One electron in CLi₂¹¹⁺, with neighbouring nuclei 0.5 bohr apart

Nuclei of charges 6, 3 and 3 are fixed with the last two 0.5 bohr from the first, at 120°. In atomic units and in the continuum, an electron has h = −∇²/2 − Σ Zₖ/rₖ. Bound its lowest level E.

Final and intermediate bounds are rounded outwards (lower ones down, upper ones up), with their coefficients rounded in the safe direction and distances between nuclei down. Gaps come from the printed bounds.

1. The united atom. With kinetic shares 1/2, 1/4, 1/4, h is an average of atoms of charge 12, so E ≥ −12²/2 = −72.

2. One function on each nucleus. With K = (κ² − ∇²)/2, each 1/rₖ is K/κ on e^(−κrₖ) and at most K/(2κ) on its K-orthogonal complement (Coulomb Sturmians). In K's inner product their normalized overlap is S = (1 + κd)e^(−κd) at distance d. So h's nth level is at least −κ²/2 if Σ Zₖ + λₙ ≤ 2κ, where λₙ is the nth largest eigenvalue of SₖₗZₗ.
At κ = 9.03, S is at most 0.0604 (d = 0.5) and 0.0036 (d = 0.5√3), and λ₁ is at most the largest row sum with the weights 1, 0.12, 0.12:
nucleus 1: 6 + 0.72·0.0604 ≤ 6.044
nuclei 2 and 3: 3 + (6·0.0604 + 0.36·0.0036)/0.12 ≤ 6.031
As 12 + 6.044 ≤ 2·9.03, E ≥ −9.03²/2 ≥ −40.78.

3. A ball around each nucleus. For any vector field F, −∇² ≥ div F − F². Take F outward, of size Z(1 − x²) with x = r/a, in disjoint balls of radius a, and zero outside. In a ball that leaves the potential −W, with W ≤ Z²(1 − x²)²/2 + 2Zx/a + Σ Zₖ/(dₖ − ax), summed over the other nuclei at distances dₖ. That sum is convex, so it lies below its chord. The resulting quartic is convex for x ≥ 0.6, and below that x² − x⁴/2 ≥ 0.82x². Outside the balls the attraction is harmonic, so it peaks on a surface, where it's below W. Hence E ≥ −max W.
Nucleus 1, a = 0.3: the chord runs from 6/0.5 = 12 to 6/0.2 = 30, so
W ≤ 30 + 58x − 36x² + 18x⁴ ≤ max(30 + 0.6·58 − 0.36·29.52, 70) = 70.
Nuclei 2 and 3, a = 0.2: the chord runs from 6/0.5 + 3/0.866 ≤ 15.47 to 6/0.3 + 3/0.666 ≤ 24.51, so
W ≤ 19.97 + 39.04x − 9x² + 9x⁴/2 ≤ max(19.97 + 0.6·39.04 − 0.36·7.38, 54.51) = 54.51.
So E ≥ −70.

4. A trial state. Put e^(−s) at nucleus 1, with s = 6r. Its kinetic energy is (1/2)·6², and its potential is 6·v(s), with v = 1/s − (1/s + 1)e^(−2s).
Charge 6 at the centre: v = 1.
Charge 6 at distance 0.5: s = 3 and v ≥ 0.33002.
So E ≤ (1/2)·6² − 6·(6 + 6·0.33002) ≤ −29.88.

Result: −40.78 ≤ E ≤ −29.88. Relative to the trial state's total binding, 29.88, the gaps are 141% (united atom), 36.5% (Sturmians) and 134% (balls). The nuclei repel by 36/0.5 + 9/(0.5√3) ≥ 82.39, so the total is at least 41.61, above the −18 of separated nuclei.

Second case. Nuclei of charges 6, 3 and 3 are fixed with the last two 0.8 bohr from the first, at 120°.

1. The united atom. As in the last case.

2. One function on each nucleus.
At κ = 9.03, S is at most 0.0060 (d = 0.8) and 0.0001 (d = 0.8√3), and λ₁ is at most the largest row sum with the weights 1, 0.012, 0.012:
nucleus 1: 6 + 0.072·0.0060 ≤ 6.001
nuclei 2 and 3: 3 + (6·0.0060 + 0.036·0.0001)/0.012 ≤ 6.001
As 12 + 6.001 ≤ 2·9.03, E ≥ −9.03²/2 ≥ −40.78.

3. A ball around each nucleus.
Nucleus 1, a = 0.48: the chord runs from 6/0.8 = 7.5 to 6/0.32 = 18.75, so
W ≤ 25.5 + 36.25x − 36x² + 18x⁴ ≤ max(25.5 + 0.6·36.25 − 0.36·29.52, 43.75) = 43.75.
Nuclei 2 and 3, a = 0.32: the chord runs from 6/0.8 + 3/1.385 ≤ 9.667 to 6/0.48 + 3/1.065 ≤ 15.32, so
W ≤ 14.167 + 24.41x − 9x² + 9x⁴/2 ≤ max(14.167 + 0.6·24.41 − 0.36·7.38, 34.077) ≤ 34.08.
So E ≥ −43.75.

4. A trial state. Put e^(−s) at nucleus 1, with s = 6r. Its kinetic energy is (1/2)·6², and its potential is 6·v(s), with v = 1/s − (1/s + 1)e^(−2s).
Charge 6 at the centre: v = 1.
Charge 6 at distance 0.8: s = 4.8 and v ≥ 0.20825.
So E ≤ (1/2)·6² − 6·(6 + 6·0.20825) ≤ −25.49.

Result: −40.78 ≤ E ≤ −25.49. Relative to the trial state's total binding, 25.49, the gaps are 182% (united atom), 60.0% (Sturmians) and 71.6% (balls). The nuclei repel by 36/0.8 + 9/(0.8√3) ≥ 51.49, so the total is at least 10.71, above the −18 of separated nuclei.

Third case. Nuclei of charges 6, 3 and 3 are fixed with the last two 2 bohr from the first, at 120°.

1. The united atom. As in the last case.

2. A ball around each nucleus.
Nucleus 1, a = 1.2: the chord runs from 6/2 = 3 to 6/0.8 = 7.5, so
W ≤ 21 + 14.5x − 36x² + 18x⁴ ≤ max(21 + 14.5²/(4·29.52), 17.5) ≤ 22.79.
Nuclei 2 and 3, a = 0.8: the chord runs from 6/2 + 3/3.464 ≤ 3.867 to 6/1.2 + 3/2.664 ≤ 6.127, so
W ≤ 8.367 + 9.76x − 9x² + 9x⁴/2 ≤ max(8.367 + 0.6·9.76 − 0.36·7.38, 13.627) ≤ 13.63.
So E ≥ −22.79.

3. A trial state. Put e^(−s) at nucleus 1, with s = 6r. Its kinetic energy is (1/2)·6², and its potential is 6·v(s), with v = 1/s − (1/s + 1)e^(−2s).
Charge 6 at the centre: v = 1.
Charge 6 at distance 2: s = 12 and v ≥ 0.083333.
So E ≤ (1/2)·6² − 6·(6 + 6·0.083333) ≤ −20.99.

Result: −22.79 ≤ E ≤ −20.99. Relative to the trial state's total binding, 20.99, the gaps are 243% (united atom) and 8.6% (balls). The nuclei repel by 36/2 + 9/(2√3) ≥ 20.59, so the total is at least −2.2, above the −18 of separated nuclei.